Delsarte–Yudin bounds for 113 pure states on ℂP³ with the frame potential (1 − r²)^(9/2)

N = 113 pure states of a system with 4 levels act as classical particles. Unit vectors x and y have the distance r = √(1 − |⟨x,y⟩|²). The energy E sums (1 − r²)^(9/2) over all 6328 pairs, and E₀ is its minimum. Particles may coincide.

Bounds are rounded outwards (lower ones down, upper ones up). Gaps and the slack on the trial come from the printed bounds, and shares of the slack are rounded so that they add up.

With t = |⟨x,y⟩|², a pair has f(t) = t^(9/2). The zonal polynomials of ℂP³ are P₁ = (4t − 1)/3, P₂ = (15t² − 10t + 1)/6, P₃ = (56t³ − 63t² + 18t − 1)/10, P₄ = (210t⁴ − 336t³ + 168t² − 28t + 1)/15, P₅ = (792t⁵ − 1650t⁴ + 1200t³ − 360t² + 40t − 1)/21, … By the addition theorem, each structure factor S_k = 1 + (2/113) Σ_pairs P_k(t) is a sum of squares. For h = Σ c_k P_k,
E = 6384.5 c₀ − 56.5 h(1) + Σ_pairs (f − h) + 56.5 Σ_(k≥1) c_k S_k,
so E₀ ≥ 6384.5 c₀ − 56.5 h(1) if h ≤ f and c₁, c₂, … ≥ 0. Numerically f = 0.0224 + 0.178 P₁ + 0.367 P₂ + 0.312 P₃ + 0.112 P₄ + 0.0104 P₅ − 0.000787 P₆ + 0.000153 P₇ − (4.30×10⁻⁵) P₈ + … The negative P₆ term rules out h = f.

Linear programs find h, and interval arithmetic proves h ≤ f. The dual optimum (uncertified) gives a particle w partners at each contact point t, and its first negative S_k shows the least degree worth trying next.
degree | t (w) with w ≥ 0.01 | f(t) | lower bound | next S_k ≤ −0.002 (k ≤ 14) | seconds
1 | 0.243 (112) | 0.002 | 10.9 | S₂ = −9.2 | 0.05
2 | 0 (39.9), 0.378 (72.1) | 0, 0.013 | 51.1 | S₃ = −4.2 | 0.05
3 | 0.105 (70.6), 0.48 (41.4) | 4×10⁻⁵, 0.037 | 85.89 | S₄ = −0.40 | 0.06
4 | 0 (8.9), 0.132 (65), 0.491 (38.1) | 0, 0.0001, 0.041 | 87.83 | S₇ = −0.27 | 0.04
7 | 0.026 (15.1), 0.14 (59.1), 0.492 (37.8) | 7×10⁻⁸, 0.0001, 0.041 | 87.86 | – | 0.04

The best of 103 descents has, numerically, 113 inequivalent sites, with t from 0.0003 to 0.629. Its S_k start 3.9×10⁻⁵, 0.00085, 0.0079, 0.29, 2.3, 0.69, 0.67, 1.1. Its verified energy gives 87.86 ≤ E₀ ≤ 89.70. Random positions average 141.61, so the correlation energy (the amount that the upper bound saves) is 51.91. Relative to the correlation energy, the gap is 152% at degree 1, 74% at 2, 7.3% at 3, 3.6% at 4 and 3.5% at 7.

A short certificate is exactly
h = 0.02186 + 0.1729 P₁ + 0.3511 P₂ + 0.2853 P₃ + 0.0864 P₄,
with h ≤ f proved on 13 subintervals. It has h(1) = 0.91756 against f(1) = 1, so E₀ ≥ 87.72. Its slack on the trial is 1.98. From unrounded values, the S_k supply 78.9% of that, including S₃ (6.4%) and S₄ (71.6%). The table shares out the rest, assigning the trial's pairs to the nearest local minimum of f − h.
t | P₁, P₂, P₃, P₄ | f | h | pairs | share of slack
0 | −0.333, 0.167, −0.1, 0.067 | 0 | −0.00003 | 819 | 2.3%
0.133 | −0.156, −0.011, 0.041, −0.032 | 0.00011 | 0.00009 | 3312 | 7.8%
0.492 | 0.323, −0.048, −0.072, 0.012 | 0.04110 | 0.04109 | 2197 | 11.0%

The same h gives E₀ ≥ 0.01093N² − 0.45878N for every N.
N | lower | upper
111 | 83.74 | 85.82
112 | 85.72 | 87.68
113 | 87.72 | 89.70
114 | 89.74 | 91.70
115 | 91.78 | 93.68